Classical Heisenberg spins on the hcp lattice, with J₁, J₁′ and J₄′

The infinite hcp lattice consists of the integer points (x, y, z) with x − y ≡ 0 mod 3 for even z and x − y ≡ 1 mod 3 for odd z, with metric R² = x² + xy + y² + 2z². Each site has a classical unit vector S in three dimensions, and H = Σ J Sᵢ·Sⱼ, counting each pair once, with couplings labelled by symmetry class.

class | R² | example | pairs per site
1 | 3 | (0,0,0) to (1,1,0), Δz = 0 | 3
1′ | 3 | (0,0,0) to (1,0,1), Δz = ±1 | 3
4′ | 9 | (0,0,0) to (3,0,0), Δz = 0 | 3

Bound the ground-state energy per site, E₀, for (J₁, J₁′, J₄′) = (6, −3, 2), (3, 3, −1), (20, −8, 3) and (3, −1, −1).

Decimal bounds are rounded outwards (lower ones down, upper ones up). Gaps come from the printed bounds.

The Luttinger–Tisza method relaxes |S| = 1 on every site to ⟨|S|²⟩ = 1 on average. The energy is then a quadratic form in Fourier modes, so E₀ ≥ min λ(k), where λ is the lowest eigenvalue of Λ = ½ Σ J e^(ik·r), summed over the separations r from one sublattice to another. Here k·r = ux + vy + wz, and the sublattices are those of (0,0,0) and (1,0,1). The nonzero upper entries are
Λ₁₁ = Λ₂₂ = J₁(cos(2u−v) + cos(u+v) + cos(u−2v)) + J₄′(cos 3u + cos(3u−3v) + cos 3v)
Λ₁₂ = (1/2)J₁′(e^(i(u+w)) + e^(i(u−w)) + e^(i(−v+w)) + e^(i(−v−w)) + e^(i(−u+v+w)) + e^(i(−u+v−w)))

Symmetric points of the zone, with some exact eigenvalues, are:
k₁ = (0°, 0°, 0°): 3J₁ − 3J₁′ + 3J₄′, 3J₁ + 3J₁′ + 3J₄′
k₂ = (0°, 0°, 90°): 3J₁ + 3J₄′ (×2)
k₃ = (120°, 0°, 0°): (6J₄′ − 3J₁)/2 (×2)
k₄ = (60°, −60°, 0°): −J₁ − J₁′ − J₄′, J₁′ − J₁ − J₄′
k₅ = (120°, 0°, 90°): (6J₄′ − 3J₁)/2 (×2)
k₆ = (120°, 60°, 90°): −J₁ − J₄′ (×2)

For (6, −3, 2), in terms of each class's mean C = ⟨Sᵢ·Sⱼ⟩, the energy per site is E = 18C₁ − 9C₁′ + 6C₄′ ≥ −33. A squared sum of the spins a, b, c, … of a cluster is never negative, and averaging it over the cluster's symmetry images constrains these means. Brackets give the classes of its pairs. Elaborate squares can do better than simple ones, but are listed only where they match the best bound from λ.
On the centred triangle a (0,0,0), b (3,0,0), c (1,1,0), d (0,3,0) [ac, bc, cd in class 1; ab, ad, bd in 4′], ⟨|a + b + c + d|²⟩ = 4 + 6C₁ + 6C₄′, so L₁ = 2 + 3C₁ + 3C₄′ ≥ 0.
On the regular tetrahedron a (2,−1,0), b (0,0,0), c (1,1,0), d (1,0,1) [ab, ac, bc in 1; ad, bd, cd in 1′], ⟨|a + b + c − d|²⟩ = 4 + 6C₁ − 6C₁′, so L₂ = 2 + 3C₁ − 3C₁′ ≥ 0.
On the rhombus a (2,−1,0), b (0,0,0), c (3,0,0), d (1,1,0) [ab, ac, ad, bd, cd in 1; bc in 4′], ⟨|a + b + c + d|²⟩ = 4 + 10C₁ + 2C₄′, so L₃ = 2 + 5C₁ + C₄′ ≥ 0. So E + 11 = (7/4)L₁ + 3L₂ + (3/4)L₃ ≥ 0.
In floating point, λ = 15, 24, −3, −11, −3, −8 at the symmetric points. The least found is −11, at k₄.
Collinear spins at azimuth k·r + φ on the site at r (one φ for each sublattice), with k = (60°, −60°, 0°), φ = (0°, −60°), all at polar angle 90° (as whenever none is given), have C = (−1/3, 1/3, −1/3) and E = −11. So E₀ = −11. Relative to the size of the upper bound, the gaps were 200% (bonds) and 0 (squares). The lower bound used only ⟨|S|²⟩ = 1, so it holds for every mode. The uniform mode has eigenvalue 15, so at magnetization M, E ≥ −11 + 26M², and a field h ≥ 52, which adds −hM, saturates the spins.

For (3, 3, −1), E = 9C₁ + 9C₁′ − 3C₄′ ≥ −21.
On the sites of L₂, ⟨|a + b + c + d|²⟩ = 4 + 6C₁ + 6C₁′, so L₄ = 2 + 3C₁ + 3C₁′ ≥ 0. So E + 9 = 3L₄ + 3(1 − C₄′) ≥ 0.
Here λ = −3, 6, −15/2, −5, −15/2, −2 at the symmetric points. The least found is −8.0451, at k = (108°, 0°, 0°). A grid of N steps along each reciprocal period misses at most B(2π/N)²/8, where B sums bounds on Λ's second derivatives in those phases. With B = 121/4, the grids N = 8, 64, 8192 (refined only where needed, in interval arithmetic) have the least λ = −7.8995, −8.0404, −8.04508, and so prove E₀ ≥ −10.3, −8.077, −8.0451, in 0.7 s.
Coplanar spins with k = (108°, 0°, 0°), φ = (0°, 180°) have C = (−0.47568, −0.12732, 0.87268) and E ≤ −8.0450. So −8.0451 ≤ E₀ ≤ −8.0450. The gaps were 161% (bonds), 12% (squares) and 0.0012% (Luttinger–Tisza, all from the grid and rounding).

For (20, −8, 3), E = 60C₁ − 24C₁′ + 9C₄′ ≥ −93. Better, E + 31 = (3/4)L₁ + 8L₂ + (27/4)L₃ ≥ 0.
Here λ = 45, 69, −21, −31, −21, −23 at the symmetric points. The least found is −31, at k₄.
Collinear spins with k = (−60°, 60°, 0°), φ = (0°, 60°) have C = (−1/3, 1/3, −1/3) and E = −31. So E₀ = −31. The gaps were 200% (bonds) and 0 (squares).

For (3, −1, −1), E = 9C₁ − 3C₁′ − 3C₄′ ≥ −15.
On (0,0,0), (1,1,0), (−1,2,0) [all pairs in class 1], ⟨|a + b + c|²⟩ = 3 + 6C₁, so L₅ = 1 + 2C₁ ≥ 0. So E + 8 = L₂ + 3L₅ + 3(1 − C₄′) ≥ 0.
Here λ = 3, 6, −15/2, −3, −15/2, −2 at the symmetric points. The least found is −7.5570, at k = (116.2°, 0°, 0°). With B = 313/12, the grids N = 8, 64, 8192 have the least λ = −7.0711, −7.5542, −7.5570, and so prove E₀ ≥ −9.1, −7.586, −7.5571, in 2 s.
Coplanar spins with k = (116.2°, 0°, 0°), φ = (0°, 0°) have C = (−0.49772, 0.03900, 0.98685) and E ≤ −7.5570. So −7.5571 ≤ E₀ ≤ −7.5570. The gaps were 98% (bonds), 5.9% (squares) and 0.0013% (Luttinger–Tisza, all from the grid and rounding).